Five spins coupled to two boson modes

X and Z are Pauli matrices, a string is a product of them, and a₁ and a₂ annihilate bosons. Enclose the lowest eigenvalue E₀ of
  (a) H = −Z₁Z₂ + Z₂Z₅ − 4X₁ − 3X₂ − 3X₃ − 2X₄ − 2X₅ + a₁†a₁ + (a₁ + a₁†)(2Z₁ + Z₄) + a₂†a₂ + (a₂ + a₂†)(2Z₃ − Z₄)
  (b) H = −Z₁Z₂ + Z₂Z₅ − 4X₁ − 2X₂ − 2X₃ − 3X₄ − X₅ + a₁†a₁ + (a₁ + a₁†)(Z₁ + 2Z₄) + a₂†a₂ + (a₂ + a₂†)(2Z₃ − Z₄)
  (c) H = −Z₁Z₂ − 2Z₂Z₅ − X₁ − 2X₂ − 2X₃ − 3X₄ − 4X₅ + a₁†a₁ + (a₁ + a₁†)(Z₁ + Z₄) + 2a₂†a₂ + (a₂ + a₂†)(2Z₃ + 2Z₄)
  (d) H = −2Z₁Z₂ − 2Z₂Z₅ − 4X₁ − 4X₂ − 2X₃ − X₄ − X₅ + a₁†a₁ + (a₁ + a₁†)(Z₁ + Z₄) + a₂†a₂ + (a₂ + a₂†)(Z₃ + Z₄)

Bounds are rounded outwards (lower ones down, upper ones up). Percentages come from the rounded numbers as printed.

(a) A mode of frequency ω that couples to a spin operator Q has ωa†a + (a + a†)Q = ω(a + Q/ω)†(a + Q/ω) − Q²/ω. The first term is nonnegative, and is dropped. Here Q²/ω is
  (2Z₁ + Z₄)²/1 = 5 + 4Z₁Z₄, for a₁
  (2Z₃ − Z₄)²/1 = 5 − 4Z₃Z₄, for a₂
so H ≥ −10 + K, with K = −Z₁Z₂ + Z₂Z₅ − 4X₁ − 3X₂ − 3X₃ − 2X₄ − 2X₅ − 4Z₁Z₄ + 4Z₃Z₄. On any set of mutually anticommuting strings P, Σ⟨P⟩² ≤ 1, because the operator Σ⟨P⟩P has the mean Σ⟨P⟩² and squares to that same number. These inequalities can be added with weights. The weighted sets
  4 × {Z₁Z₂, X₂}
  8 × {X₁, Z₁Z₄}
  1 × {X₄, Z₁Z₄}
  6 × {X₃, Z₃Z₄}
  3 × {X₄, Z₃Z₄}
  1 × {Z₂Z₅, X₂}
  3 × {Z₂Z₅, X₅}
add up to 4⟨Z₁Z₂⟩² + 4⟨Z₂Z₅⟩² + 8⟨X₁⟩² + 5⟨X₂⟩² + 6⟨X₃⟩² + 4⟨X₄⟩² + 3⟨X₅⟩² + 9⟨Z₁Z₄⟩² + 9⟨Z₃Z₄⟩² ≤ 26. By Cauchy–Schwarz, with each squared coupling divided by its coefficient in that sum,
  ⟨K⟩² ≤ 26·(1/4 + 1/4 + 16/8 + 9/5 + 9/6 + 4/4 + 4/3 + 16/9 + 16/9) = 13676/45,
so E₀ ≥ −27.4331.

For an upper bound, give the spins (⟨Z⟩, ⟨X⟩) = (−0.96, 0.28), (−0.28, 0.96), (0.96, 0.28), (−0.96, 0.28), (0, 1), so that ⟨Q⟩ is −2.88 for a₁ and 2.88 for a₂. A coherent state with a = −⟨Q⟩/ω adds −⟨Q⟩²/ω, and ⟨H⟩ = −(−0.96)·(−0.28) − 4·0.28 − 3·0.96 − 3·0.28 − 2·0.28 − 2 − 8.2944 − 8.2944 = −24.2576.

Hence −27.4331 ≤ E₀ ≤ −24.2576, a gap of 13% of the trial energy's depth below the mean over all spin states with no bosons (at 0).

(b) Here Q²/ω is
  (Z₁ + 2Z₄)²/1 = 5 + 4Z₁Z₄, for a₁
  (2Z₃ − Z₄)²/1 = 5 − 4Z₃Z₄, for a₂
so H ≥ −10 + K, with K = −Z₁Z₂ + Z₂Z₅ − 4X₁ − 2X₂ − 2X₃ − 3X₄ − X₅ − 4Z₁Z₄ + 4Z₃Z₄. The weighted sets
  3 × {Z₁Z₂, X₂}
  8 × {X₁, Z₁Z₄}
  1 × {X₄, Z₁Z₄}
  4 × {X₃, Z₃Z₄}
  5 × {X₄, Z₃Z₄}
  1 × {Z₂Z₅, X₂}
  2 × {Z₂Z₅, X₅}
add up to 3⟨Z₁Z₂⟩² + 3⟨Z₂Z₅⟩² + 8⟨X₁⟩² + 4⟨X₂⟩² + 4⟨X₃⟩² + 6⟨X₄⟩² + 2⟨X₅⟩² + 9⟨Z₁Z₄⟩² + 9⟨Z₃Z₄⟩² ≤ 24. By Cauchy–Schwarz,
  ⟨K⟩² ≤ 24·(1/3 + 1/3 + 16/8 + 4/4 + 4/4 + 9/6 + 1/2 + 16/9 + 16/9) = 736/3,
so E₀ ≥ −25.6632.

For an upper bound, give the spins (⟨Z⟩, ⟨X⟩) = (−0.8, 0.6), (−0.6, 0.8), (0.96, 0.28), (−0.96, 0.28), (0.6, 0.8), so that ⟨Q⟩ is −2.72 for a₁ and 2.88 for a₂. Then ⟨H⟩ = −(−0.8)·(−0.6) + (−0.6)·0.6 − 4·0.6 − 2·0.8 − 2·0.28 − 3·0.28 − 0.8 − 7.3984 − 8.2944 = −22.7328.

Hence −25.6632 ≤ E₀ ≤ −22.7328, a gap of 13% of the trial energy's depth below the mean over all spin states with no bosons (at 0).

(c) Here Q²/ω is
  (Z₁ + Z₄)²/1 = 2 + 2Z₁Z₄, for a₁
  (2Z₃ + 2Z₄)²/2 = 4 + 4Z₃Z₄, for a₂
so H ≥ −6 + K, with K = −Z₁Z₂ − 2Z₂Z₅ − X₁ − 2X₂ − 2X₃ − 3X₄ − 4X₅ − 2Z₁Z₄ − 4Z₃Z₄. The weighted sets
  3 × {Z₁Z₂, X₂}
  2 × {X₁, Z₁Z₄}
  2 × {X₄, Z₁Z₄}
  4 × {X₃, Z₃Z₄}
  4 × {X₄, Z₃Z₄}
  6 × {Z₂Z₅, X₅}
add up to 3⟨Z₁Z₂⟩² + 6⟨Z₂Z₅⟩² + 2⟨X₁⟩² + 3⟨X₂⟩² + 4⟨X₃⟩² + 6⟨X₄⟩² + 6⟨X₅⟩² + 4⟨Z₁Z₄⟩² + 8⟨Z₃Z₄⟩² ≤ 21. By Cauchy–Schwarz,
  ⟨K⟩² ≤ 21·(1/3 + 4/6 + 1/2 + 4/3 + 4/4 + 9/6 + 16/6 + 4/4 + 16/8) = 231,
so E₀ ≥ −6 − √231 ≥ −21.1987.

For an upper bound, give the spins (⟨Z⟩, ⟨X⟩) = (0.96, 0.28), (0.6, 0.8), (0.96, 0.28), (0.96, 0.28), (0.28, 0.96), so that ⟨Q⟩ is 1.92 for a₁ and 3.84 for a₂. Then ⟨H⟩ = −0.96·0.6 − 2·0.6·0.28 − 0.28 − 2·0.8 − 2·0.28 − 3·0.28 − 4·0.96 − 3.6864 − 0.5·14.7456 = −19.0912.

Hence −21.1987 ≤ E₀ ≤ −19.0912, a gap of 11% of the trial energy's depth below the mean over all spin states with no bosons (at 0).

(d) Here Q²/ω is
  (Z₁ + Z₄)²/1 = 2 + 2Z₁Z₄, for a₁
  (Z₃ + Z₄)²/1 = 2 + 2Z₃Z₄, for a₂
so H ≥ −4 + K, with K = −2Z₁Z₂ − 2Z₂Z₅ − 4X₁ − 4X₂ − 2X₃ − X₄ − X₅ − 2Z₁Z₄ − 2Z₃Z₄. The weighted sets
  1 × {Z₁Z₂, X₁}
  2 × {Z₁Z₂, X₂}
  3 × {X₁, Z₁Z₄}
  2 × {X₃, Z₃Z₄}
  1 × {X₄, Z₃Z₄}
  2 × {Z₂Z₅, X₂}
  1 × {Z₂Z₅, X₅}
add up to 3⟨Z₁Z₂⟩² + 3⟨Z₂Z₅⟩² + 4⟨X₁⟩² + 4⟨X₂⟩² + 2⟨X₃⟩² + ⟨X₄⟩² + ⟨X₅⟩² + 3⟨Z₁Z₄⟩² + 3⟨Z₃Z₄⟩² ≤ 12. By Cauchy–Schwarz,
  ⟨K⟩² ≤ 12·(4/3 + 4/3 + 16/4 + 16/4 + 4/2 + 1 + 1 + 4/3 + 4/3) = 208,
so E₀ ≥ −4 − 4√13 ≥ −18.4223.

For an upper bound, give the spins (⟨Z⟩, ⟨X⟩) = (0.6, 0.8), (0.6, 0.8), (0.8, 0.6), (0.96, 0.28), (0.8, 0.6), so that ⟨Q⟩ is 1.56 for a₁ and 1.76 for a₂. Then ⟨H⟩ = −2·0.6·0.6 − 2·0.6·0.8 − 4·0.8 − 4·0.8 − 2·0.6 − 0.28 − 0.6 − 2.4336 − 3.0976 = −15.6912.

Hence −18.4223 ≤ E₀ ≤ −15.6912, a gap of 17% of the trial energy's depth below the mean over all spin states with no bosons (at 0).